The order of the low levels of BLiH⁷⁺ (line with spacings R and 2R, R = 0.8 bohr)

Two electrons move in the continuum around fixed nuclei: B, H and Li lie on a line in that order, with spacings R and 2R, where R = 0.8. In atomic units Ĥ = h₁ + h₂ + 1/r₁₂, with h = −∇²/2 − 5/r_B − 1/r_H − 3/r_Li. Energies omit the nuclear repulsion, 5/0.8 + 3/1.6 + 15/2.4 = 14.375. The point group is C∞v, of whose rotations about the z axis only multiples of 45° are used to sort the states. Levels are numbered 1¹Σ⁺, 2¹Σ⁺, … in each sector. How much of their order can be proved?

Bounds are rounded outwards (lower ones down, upper ones up). Gaps come from the printed numbers.

The states of h below −1.87 are counted by the eigenvalues above 1 of its Birman–Schwinger kernel. Expanding that in 1950 Sturmians, with a bound on the rest, shows that eigenvalue number 30 is at most 0.982, so there are only 29: 11×σ + 5×π + 3×δ + φ. Gaussian orbitals |i⟩ approximate those, and 2×π + 5×σ more allow for correlation. Bounds on their residuals prove h ≥ Σ eᵢ|i⟩⟨i| − 1.87(1 − P), where P projects on all 38. These are the main ones used below, with their radius about the centre of charge, their mean inverse distance from each kind of centre (which shows where they sit) and their e:

orbital | √⟨r²⟩ | ⟨1/r_B⟩ | ⟨1/r_H⟩ | ⟨1/r_Li⟩ | e
1σ | 0.940 | 4.99 | 1.28 | 0.42 | −15.025
2σ | 1.50 | 0.49 | 0.76 | 2.75 | −7.309
3σ | 0.926 | 1.31 | 1.89 | 0.87 | −6.440
1π | 1.23 | 1.31 | 1.02 | 0.44 | −5.337
4σ | 1.7 | 1.32 | 0.75 | 0.36 | −4.853
2π | 1.6 | 0.61 | 0.71 | 0.76 | −3.792
5σ | 1.4 | 0.86 | 0.94 | 1.00 | −3.729

Without repulsion a configuration has its bare energy, the sum of its e. A state with an electron outside P is only known to lie above −15.025 − 1.87 = −16.895, a ceiling on every bound from these orbitals. Bazley's projection restores part of the repulsion: by Cauchy–Schwarz, 1/r₁₂ is at least the operator that is (Q r₁₂ Q)⁻¹ on a set Q of configurations and 0 elsewhere, so that replacement lowers every level. Here Q holds all 1444 products, and the true Ĥ in the same space gives upper bounds (35 s). Each gap is relative to the level's distance below the one-electron ion at −15.016.

level | leading configuration (uncertified) | its bare energy | lower | upper | gap
1¹Σ⁺ | (1σ)² 98% | −15.025 − 15.025 = −30.050 | −27.369 | −27.056 | 2.6%
1³Σ⁺ | 1σ 2σ 98% | −15.025 − 7.309 = −22.334 | −21.877 | −21.856 | 0.31%
2¹Σ⁺ | 1σ 2σ 98% | −15.025 − 7.309 = −22.334 | −21.875 | −21.853 | 0.32%
2³Σ⁺ | 1σ 3σ 97% | −15.025 − 6.440 = −21.465 | −20.423 | −20.396 | 0.50%
3¹Σ⁺ | 1σ 3σ 94% | −15.025 − 6.440 = −21.465 | −20.280 | −20.208 | 1.4%
1³Π | 1σ 1π 96% | −15.025 − 5.337 = −20.362 | −19.281 | −19.243 | 0.90%
1¹Π | 1σ 1π 92% | −15.025 − 5.337 = −20.362 | −19.197 | −19.127 | 1.7%
3³Σ⁺ | 1σ 4σ 97% | −15.025 − 4.853 = −19.878 | −18.883 | −18.849 | 0.89%
4¹Σ⁺ | 1σ 4σ 94% | −15.025 − 4.853 = −19.878 | −18.771 | −18.689 | 2.2%
2³Π | 1σ 2π 93% | −15.025 − 3.792 = −18.817 | −18.256 | −18.232 | 0.75%
2¹Π | 1σ 2π 90% | −15.025 − 3.792 = −18.817 | −18.237 | −18.201 | 1.1%
4³Σ⁺ | 1σ 5σ 94% | −15.025 − 3.729 = −18.754 | −18.047 | −18.011 | 1.2%
5¹Σ⁺ | 1σ 5σ 92% | −15.025 − 3.729 = −18.754 | −17.975 | −17.903 | 2.5%

The same calculation puts every other level at −17.876 or above, so exactly 5·1 + 2·2 + 4·3 + 2·6 = 33 states lie lower, counting each level's spin and spatial degeneracy. The proved order is 1¹Σ⁺ < {1³Σ⁺, 2¹Σ⁺} < 2³Σ⁺ < 3¹Σ⁺ < 1³Π < 1¹Π < 3³Σ⁺ < 4¹Σ⁺ < {2³Π, 2¹Π} < 4³Σ⁺ < 5¹Σ⁺, with overlapping enclosures in braces.

Separate Temple–Lehmann bounds with correlated Gaussians narrow 1¹Σ⁺ to [−27.0720039, −27.0719745], 1³Σ⁺ to [−21.857561, −21.857415], 2¹Σ⁺ to [−21.85492, −21.85449], 3¹Σ⁺ to [−20.2173, −20.2162] and 1³Π to [−19.24967, −19.24823]. That sharpens the order to 1¹Σ⁺ < 1³Σ⁺ < 2¹Σ⁺ < 2³Σ⁺ < 3¹Σ⁺ < 1³Π < 1¹Π < 3³Σ⁺ < 4¹Σ⁺ < {2³Π, 2¹Π} < 4³Σ⁺ < 5¹Σ⁺.

Where one configuration makes up at least half of both a triplet and a singlet of the same symmetry, the best of these enclosures test Hund's rule. The means are those of the pure configuration in each spin:

configuration | levels | ⟨r₁₂⟩ | ⟨1/r₁₂⟩ | singlet − triplet | lower level
1σ 2σ | 1³Σ⁺, 2¹Σ⁺ | 2.27, 2.27 | 0.480, 0.492 | [0.002495, 0.003071] | triplet
1σ 3σ | 2³Σ⁺, 3¹Σ⁺ | 1.16, 1.11 | 1.08, 1.31 | [0.1787, 0.2068] | triplet
1σ 1π | 1³Π, 1¹Π | 1.03, 0.967 | 1.18, 1.37 | [0.05123, 0.12267] | triplet
1σ 4σ | 3³Σ⁺, 4¹Σ⁺ | 1.13, 1.10 | 1.06, 1.28 | [0.078, 0.194] | triplet
1σ 2π | 2³Π, 2¹Π | 2.04, 2.03 | 0.595, 0.623 | [−0.005, 0.055] | undecided
1σ 5σ | 4³Σ⁺, 5¹Σ⁺ | 1.75, 1.73 | 0.751, 0.854 | [0.036, 0.144] | triplet